An electron in a tetragonal nanocrystal with 10 facets

In nm, the crystal is cut out by z ≤ 3 and 2x + z ≤ 8, with their images under all sign changes and the exchange of x and y. Bound the lowest eigenvalue λ of the continuum −∇² with hard walls, and the confinement energy 38.1λ/m meV for an effective mass of m = 0.13 electron masses.

Bounds are rounded outwards (lower ones down, upper ones up). Gaps, percentages and energies in meV come from the printed bounds.

facet | copies | corners | area | distance from (0, 0, 0) | copies×area/distance
z = 3 | 2 | (−5/2, −5/2, 3), (5/2, −5/2, 3), (5/2, 5/2, 3), (−5/2, 5/2, 3) | 25 | 3 | 50/3
2x + z = 8 | 8 | (4, −4, 0), (4, 4, 0), (5/2, 5/2, 3), (5/2, −5/2, 3) | 39√5/4 | 8√5/5 | 195/4

The volume is 50 + 208 = 258, and a ball of that volume has a lower level (Faber–Krahn), so λ ≥ 0.6328. A trial state that is constant on scaled copies of the surface gives λ ≤ π²Σ(area/distance)/(3×volume) ≈ π²×65.417/(3×258.00), at most 0.8342.

The section at height z or −z has the area S = 64 − 16z + z² for 0 ≤ z ≤ 3. By Faber–Krahn in the plane it costs at least V = (2.4048255…)²π/S, so the lowest level of −f″ + Vf is a lower bound. With each slab's least V, integrate −f″ + Vf = 0.629f downwards from f(3) = 0:

down to z | largest S | V ≥ | −f′/f
2.8 | 27.04 | 0.671 | 5.00
2.6 | 29.16 | 0.623 | 2.50
2.4 | 31.36 | 0.579 | 1.66
2.2 | 33.64 | 0.540 | 1.23
2 | 36.00 | 0.504 | 0.968
1.8 | 38.44 | 0.472 | 0.785
1.6 | 40.96 | 0.443 | 0.646
1.4 | 43.56 | 0.417 | 0.534
1.2 | 46.24 | 0.392 | 0.439
1 | 49.00 | 0.370 | 0.356
0.8 | 51.84 | 0.350 | 0.280
0.6 | 54.76 | 0.331 | 0.208
0.4 | 57.76 | 0.314 | 0.139
0.2 | 60.84 | 0.298 | 0.071
0 | 64.00 | 0.283 | 0.0013

With no node and f still growing at the middle, λ ≥ 0.629. Among states even under x → −x, y → −y and z → −z, Liu's Crouzeix–Raviart bound (9972 faces) puts the first two levels above 0.661 and 1.93. Given the second, Lehmann–Goerisch turns each Ritz upper bound into a lower one, here with polynomials on 52 tetrahedra:

degree | functions | lower | upper | gap/upper | time
2 | 73 | 0.690 | 0.707 | 2.4% | 20 ms
3 | 241 | 0.69613 | 0.69659 | 0.066% | 40 ms
4 | 566 | 0.696289 | 0.696359 | 0.010% | 90 ms
6 | 1895 | 0.6963178 | 0.6963260 | 0.0012% | 0.4 s

With 0.6963178 ≤ λ ≤ 0.6963260, the energy is 204.074 to 204.078 meV, of which Faber–Krahn proves 91% and the slices 90%. The lowest level that is odd under x → −x lies in [1.31406, 1.31431], by the same method, so it is 181.04 to 181.12 meV higher. The lowest level that is odd under z → −z lies in [1.60015, 1.60041], by the same method, so it is 264.88 to 264.97 meV higher.